A particle in a polyiamond of 38 triangles

·· ▼A ▲B ▼C ▲D ▼E ▲F ▼G ·· ··
·· ▲H ▼I ▲J ▼K ▲L ▼M ▲N ▼O ··
▲P ▼Q ▲R ▼S ▲T ▼U ▲V ▼W ▲X ▼Y
▼Z ▲a ▼b ▲c ▼d ▲e ▼f ▲g ▼h ··
·· ▼i ·· ▼j ·· ·· ▲k ▼l ·· ··

These equilateral triangles of side 1 are joined along their common edges. Bound the lowest eigenvalue λ₁ of the continuum −∇² with hard walls. Then enclose the next levels.

Bounds are rounded outwards (lower ones down, upper ones up), and the tabulated levels μ are rounded down. Gaps and ratios come from the printed bounds.

The area is 19√3/2, so Faber–Krahn gives λ₁ ≥ 1.104. Along the three lattice directions, chord lengths ℓ are at most (5, 5, 5) in U; (5, 5, 4) in D, K, L, S, T and d; (5, 4, 4) in C, E, F, J and M. Each chord costs at least π²/ℓ², |∇ψ|² is 2/3 of the three squared derivatives' sum, and no triangle, listed or not, has a smaller Σ1/ℓ² than the first, so λ₁ ≥ (2π²/3)(1/25 + 1/25 + 1/25) ≥ 0.7895.

Crouzeix–Raviart functions are linear on each triangle and match only at edge midpoints. Their lowest level μ obeys μu = 16u − 4s, where s sums u over the other edges of an edge's two triangles. By Collatz–Wielandt, the largest s/u for any positive u on the 46 inner edges bounds μ from below:

edge | u | s | s/u ≤
AB | 18 | 25 + 40 = 65 | 3.612
BC | 25 | 18 + 40 + 33 = 91 | 3.640
BI | 40 | 18 + 25 + 38 + 66 = 147 | 3.675
CD | 33 | 25 + 34 + 63 = 122 | 3.697
DE | 34 | 33 + 63 + 29 = 125 | 3.677
DK | 63 | 33 + 34 + 81 + 85 = 233 | 3.699
EF | 29 | 34 + 22 + 50 = 106 | 3.656
FG | 22 | 29 + 50 = 79 | 3.591
FM | 50 | 29 + 22 + 77 + 57 = 185 | 3.700
HI | 38 | 40 + 33 + 66 = 139 | 3.658
HQ | 33 | 38 + 27 + 54 = 119 | 3.607
IJ | 66 | 40 + 38 + 81 + 85 = 244 | 3.697
JK | 81 | 63 + 66 + 85 + 85 = 299 | 3.692
JS | 85 | 66 + 81 + 78 + 90 = 315 | 3.706
KL | 85 | 63 + 81 + 77 + 92 = 313 | 3.683
LM | 77 | 50 + 85 + 92 + 57 = 284 | 3.689
LU | 92 | 85 + 77 + 93 + 85 = 340 | 3.696
MN | 57 | 50 + 77 + 30 + 54 = 211 | 3.702
NO | 30 | 57 + 54 = 111 | 3.700
NW | 54 | 57 + 30 + 67 + 44 = 198 | 3.667
PQ | 27 | 33 + 13 + 54 = 100 | 3.704
PZ | 13 | 27 + 19 = 46 | 3.539
QR | 54 | 33 + 27 + 78 + 60 = 198 | 3.667
RS | 78 | 85 + 54 + 60 + 90 = 289 | 3.706
Rb | 60 | 54 + 78 + 40 + 50 = 222 | 3.700
ST | 90 | 85 + 78 + 93 + 77 = 333 | 3.700
TU | 93 | 92 + 90 + 77 + 85 = 344 | 3.699
Td | 77 | 90 + 93 + 55 + 47 = 285 | 3.702
UV | 85 | 92 + 93 + 67 + 63 = 315 | 3.706
VW | 67 | 54 + 85 + 63 + 44 = 246 | 3.672
Vf | 63 | 85 + 67 + 41 + 39 = 232 | 3.683
WX | 44 | 54 + 67 + 19 + 23 = 163 | 3.705
XY | 19 | 44 + 23 = 67 | 3.527
Xh | 23 | 44 + 19 + 22 = 85 | 3.696
Za | 19 | 13 + 40 + 16 = 69 | 3.632
ab | 40 | 60 + 19 + 16 + 50 = 145 | 3.625
ai | 16 | 19 + 40 = 59 | 3.688
bc | 50 | 60 + 40 + 55 + 29 = 184 | 3.680
cd | 55 | 77 + 50 + 29 + 47 = 203 | 3.691
cj | 29 | 50 + 55 = 105 | 3.621
de | 47 | 77 + 55 + 41 = 173 | 3.681
ef | 41 | 63 + 47 + 39 = 149 | 3.635
fg | 39 | 63 + 41 + 22 + 18 = 144 | 3.693
gh | 22 | 23 + 39 + 18 = 80 | 3.637
gl | 18 | 39 + 22 + 5 = 66 | 3.667
kl | 5 | 18 | 3.600

So μ ≥ 16 − 4×63/17 = 20/17, from JS and UV. Liu's bound 1/λ₁ ≤ 1/μ + (0.1893h)² allows for what such functions miss on triangles of side h. With h = 1 it gives λ₁ ≥ 1.128. From above, take a continuous piecewise linear ψ with these values on the lattice with h = 1/2, where dots lie on the wall:

     ·   ·   ·   ·   ·   ·   ·   ·   ·
       ·   2   5   7   7   5   2   ·
         ·   7  12  13  12   8   ·   ·   ·
       ·   8  14  17  17  14   9   3   ·
     ·   7  13  18  20  19  14   8   ·   ·   ·
   ·   5  11  16  19  19  16  12   6   2   ·
 ·   3   7  11  14  15  14  12   8   3   ·
   ·   3   6   8   9   8   7   6   3   ·
     ·   2   ·   3   ·   ·   ·   2   ·
       ·   ·   ·   ·       ·   0   ·
         ·       ·       ·   ·   ·

With Σψ² = 6355 and Σψψ′ = 17337 over neighbouring pairs, λ₁ ≤ 32(19065 − 17337)/(19065 + 17337) ≤ 1.520. On finer meshes, the same two methods give:

h | edges | μ | lower | upper | gap/upper | time
1/2 | 206 | 1.3504 | 1.334 | 1.508 | 12% | 10 ms
1/4 | 868 | 1.3907 | 1.386 | 1.450 | 4.4% | 20 ms
1/8 | 3560 | 1.4064 | 1.405 | 1.430 | 1.7% | 50 ms
1/16 | 14416 | 1.4127 | 1.4124 | 1.4219 | 0.67% | 0.9 s (also bounding λ₂ to λ₉)

The finest mesh also proves λ₂ ≥ ρ = 3.09. For a normalized trial state u of energy Λ < ρ and a field σ with div σ = −Λu, let η² = ∫|σ − ∇u|². Lehmann–Goerisch gives 1/λ₁ ≤ 1/Λ + ρη²/(Λ²(ρ − Λ)).

degree | triangles | η² | lower | upper Λ | gap/upper | time
2 | 152 | 0.0173 | 1.397 | 1.4294 | 2.3% | 10 ms
4 | 152 | 0.00441 | 1.4117 | 1.4199 | 0.58% | 20 ms
2 | 272, graded | 0.0024 | 1.4148 | 1.4193 | 0.32% | 20 ms
4 | 392, graded | 2.1×10⁻⁵ | 1.417126 | 1.417165 | 0.0028% | 50 ms

With λ₆ ≥ 7.43 and five trial states of degree 4, the matrix form of the same bound gives:

level | Liu, h = 1/16 | lower | upper | upper over λ₁'s
2 | 3.093 | 3.10687 | 3.10709 | 2.19
3 | 3.741 | 3.75250 | 3.75267 | 2.65
4 | 5.715 | 5.73382 | 5.73431 | 4.05
5 | 5.748 | 5.77507 | 5.77608 | 4.08